OHe⁹⁺ at a bond length of 0.6: finding a lower bound with a short, complete proof

An electron moves around two fixed nuclei on the z axis: A, of charge 8, at z = −0.3, and B, of charge 2, at z = 0.3. Its distances are a from A and b from B. E is the ground-state energy. In atomic units, without the constant Coulomb energy between A and B,
  H = −∇²/2 + V, with V = −8/a − 2/b.
A large variational calculation gives E ≈ −35.3530 (computed), and the continuum starts at 0. The task is to prove a lower bound without a basis set, and to find an upper bound.

Use the prolate spheroidal coordinates λ = 5(a + b)/3 and μ = 5(a − b)/3, and let p = λ² − μ², so that λ ≥ 1, −1 ≤ μ ≤ 1 and V = 20μ/p − 100λ/(3p). The lowest state is unique and has no nodes, so it is a function of λ and μ. With Δ = ∇²,
  |∇λ|² = 100(λ² − 1)/(9p), |∇μ|² = 100(1 − μ²)/(9p), ∇λ·∇μ = 0, Δλ = 200λ/(9p), Δμ = −200μ/(9p).

The local energy of φ = exp(−S) is
  W = Hφ/φ = V + ΔS/2 − |∇S|²/2.
For any state ψ of this form, integration by parts gives ⟨ψ|H − W|ψ⟩ = ∫|∇ψ − ψ∇φ/φ|²/2 ≥ 0, so E ≥ inf W (Barta's inequality). Here S must be finite inside the region. It may have cusps, but no kink across a surface, which would add a delta function to W. To be checked by hand, the proof must be short, so allow at most 20 terms in the numerator of W minus a constant, as one fraction in λ and μ. Limits are for ε → 0⁺. Proved bounds are rounded outwards, the window comes from the printed bounds, and its percentage is rounded up.

A beam search adds simple terms to S one at a time, within that limit, with constants sized from the variational calculation. At each step it keeps up to three forms of S, judged by their gap to the computed E and the length of the numerator, and in all it tries about 55. The steps below retrace the start of the winning form, and show in hindsight that all but the last fall short of the final bound. Each new term is compared with others that are picked afterwards, from those that do clearly worse, or from the best few of those that are too long for the search.

Start with S = αλ + βμ, for which
  W = −50α²(λ² − 1)/(9p) − 50β²(1 − μ²)/(9p) + 100(α − 3)λ/(9p) + 20(9 − 5β)μ/(9p).
A search over simple configurations finds a few that bound inf W from above.
  At λ = 1, μ = 1 − ε (at B), εW tends to C₁ = 50α/9 − 50β/9 − 20/3, which must not be negative.
  At λ = 1 + ε, μ = −1 (at A), εW tends to C₂ = 50α/9 + 50β/9 − 80/3, which must not be negative.
  At λ = 1/ε + 1, μ = 0 (far away, in the midplane), W tends to W₁ = −50α²/9.
So inf W ≤ W₁ + 3C₁ + 3C₂ = −50α²/9 + 100α/3 − 100 = −50 − 50(α − 3)²/9. Whatever the coefficients, that is at most −50.

Some candidates for a term γf, with all the coefficients optimized (computed):
  f | terms in the numerator | best γ | inf W
  λ/(0.5 + λ) | 17 | no gain (meaning under about 1% of what is left to gain)
  ln(2 − μ) | 11 | 1.7 | −35.8
  ln(2 − μ²) | 13 | 0.31 | −37.4
  μ³ | 8 | no gain
  μ⁴ | 10 | −0.15 | −38.1
  ln(1.5 + μ) | 11 | 0.73 | −39.3
The winning form has f = ln(2 − μ), for which Δf = (200μ/(2 − μ) − 100(1 − μ²)/(2 − μ)²)/(9p), so that S = αλ + βμ + γ ln(2 − μ) and
  W = −50α²(λ² − 1)/(9p) + 100(α − 3)λ/(9p) + 20(9 − 5β)μ/(9p) + 100γμ/(9p(2 − μ)) − 50γ(1 − μ²)/(9p(2 − μ)²) − 50(1 − μ²)(β − γ/(2 − μ))²/(9p).
A search over simple configurations finds a few that bound inf W from above.
  At λ = 1, μ = 1 − ε (at B), εW tends to C₁ = 50α/9 − 50β/9 + 50γ/9 − 20/3, which must not be negative.
  At λ = 1, μ = ε − 1 (at A), εW tends to C₂ = 50α/9 + 50β/9 − 50γ/27 − 80/3, which must not be negative.
  At λ = 1.25, μ = −0.75 (0.15 from A), W is W₁ = −25α²/8 − 175β²/72 + 175βγ/99 − 350γ²/1089 + 125α/9 + 25β/3 − 3650γ/1089 − 170/3.
  At λ = 1.25, μ = −1 (on the axis, 0.075 from A), W is W₂ = −50α²/9 + 2000α/81 + 1600β/81 − 1600γ/243 − 2960/27.
So inf W ≤ 9W₁/10 + W₂/10 + C₁/17 + 2143C₂/16830 = −485α²/144 − 35β²/16 + 35βγ/22 − 35γ²/121 + 484805α/30294 + 33175β/3366 − 66350γ/18513 − 331975/5049, which is concave. Whatever the coefficients, that is at most −35.63.

Some candidates for a term δf, with all the coefficients optimized (computed):
  f | terms in the numerator | best δ | inf W
  μ³ | 15 | −0.021 | −35.55
  μ⁴/λ² | 33 | 0.0075 | −35.67
  1/λ | 20 | 0.030 | −35.66
  ln(2 − μ²) | 21 | −0.032 | −35.63
The winning form has f = μ³, for which Δf = 200(μ − 2μ³)/(3p), so that S = αλ + βμ + γ ln(2 − μ) + δμ³.
The winning form has one more term, μ⁴, which raises inf W to about −35.50 (computed). But no short proof is found beyond this step, so stop here.
This step's optimum has α ≈ 2.44, β ≈ 3.01, γ ≈ 1.72 and δ ≈ −0.0205. To leave room to round the coefficients, aim for E ≥ −35.58.

Round the coefficients to fractions one at a time, optimizing the rest again. Repeat with larger denominators, and keep the shortest proof found. With S = 2.44λ + 3.01μ + 1.725 ln(2 − μ) − 0.02μ³,
  p(V + 35.58) = 1779λ²/50 − 100λ/3 + 20μ − 1779μ²/50
  pΔS/2 = 244λ/9 − 307μ/9 + 4μ³/3 + 115μ/(6(2 − μ)) − 115/(12(2 − μ)²) + 115μ²/(12(2 − μ)²)
  p|∇S|²/2 = 7442(λ² − 1)/225 + 50(1 − μ²)(301/100 − 3μ²/50 − 69/(40(2 − μ)))²/9
The variables separate, as p(W + 35.58) = F + G with
  F = 7442/225 − 56λ/9 + 1127λ²/450
  G = −127μ/9 − 1779μ²/50 + 4μ³/3 + 115μ/(6(2 − μ)) − 115/(12(2 − μ)²) + 115μ²/(12(2 − μ)²) − 50(1 − μ²)(301/100 − 3μ²/50 − 69/(40(2 − μ)))²/9
Numerically, F is lowest near λ = 1.24, at 29.211, and G near μ = −1.00, at −29.191. As p > 0, it is enough to prove F ≥ 29.2 and G ≥ −29.2.
Clearing the denominators of F,
  N = 450(F − 29.2) = 1744 − 2800λ + 1127λ²
Put λ = 1 + w, with w ≥ 0. Then
  N = 71 − 546w + 1127w²
Rounding each coefficient down gives N ≥ Q, where
  Q = 71 − 546w + 1120w²
    Its terms come closest to cancelling near w = 0.25, so try simple squares, including some that are small there, and choose among them by linear programming:
    = 70(1 − 4w)² + 1 + 14w
Clearing the denominators of G,
  M = 7200(29.2 + G)(2 − μ)² = 34079 + 62876μ − 60355μ² − 122244μ³ + 40468μ⁴ + 59688μ⁵ − 14016μ⁶ − 576μ⁷ + 144μ⁸
Put μ = 1 − 2v, with 0 ≤ v ≤ 1. Then
  M = 64 + 102460v + 777188v² − 2752736v³ + 1897408v⁴ + 910080v⁵ − 897024v⁶ − 73728v⁷ + 36864v⁸
    = 500v(1 − v²)(5 − 6v)²(8 + 60v + v⁴) + 2v⁶(1 − v)²(3143 + 2500v) + 30v(1 − v³) + v(1 − v)⁴(2430 + 276899v + 96280v² + 60884v³ + 12600v⁴) + 64 + 9v² + 2v⁵ + 7v⁶ + 94v⁸ + 400v⁹
In the final forms, every term is a product of squares and of factors that are nonnegative in the allowed ranges, so W ≥ −35.58 everywhere, and E ≥ −35.58.

For an upper bound, try ψ = P exp(−S), with S = αλ and P a polynomial. With the parameters optimized (computed), a constant polynomial gives −21.663. Add up to three more terms, one at a time, for as long as each closes at least 5% of the gap to the computed E and leaves the working short.
For the first of them, 10 candidates are tried. The best, and a few of those that do clearly worse, would give:
  μ³: −27.202
  λμ²: −22.696
  λ²μ²: −22.493
  μ: −29.344
Keep μ.
The other nine are tried for the next term, and are listed in the same way:
  μ⁴: −33.306
  λ²: −29.344
  λ: −29.344
  μ²: −33.874
Keep μ².
The other eight are tried for the next term, and are listed in the same way:
  λ²μ²: −33.874
  λ: −33.874
  μ³: −35.148
  λμ²: −33.874
Keep μ³.

Take S = 12λ/5 and P = 2 − 5μ + 9μ² − 6μ³. By the variational principle E ≤ ⟨WP² + |∇P|²/2⟩/⟨P²⟩, where ⟨X⟩ is the mean of X with weight exp(−2S). Here
  W = V + ΔS/2 − |∇S|²/2 = 4(24 − 5λ + 15μ − 24λ²)/(3p)
  P² = 4 − 20μ + 61μ² − 114μ³ + 141μ⁴ − 108μ⁵ + 36μ⁶
  |∇P|²/2 = 50(25 − 180μ + 479μ² − 468μ³ − 180μ⁴ + 648μ⁵ − 324μ⁶)/(9p)
The volume element is proportional to λ² − μ², with μ from −1 to 1 and λ from 1 to ∞. Every integrand is then a polynomial times exp(−kλ), and the integrals Aₙ of λⁿ exp(−kλ) obey Aₙ = A₀ + nAₙ₋₁/k.
With the exact means, ⟨P²⟩ ≈ 41.90815 and ⟨WP² + |∇P|²/2⟩ ≈ −1472.443, which proves E ≤ −35.135.

Together, −35.58 ≤ E ≤ −35.135, a window of 0.445. The continuum starts at 0, so the state is bound, and the window is at most 1.3% of its binding energy.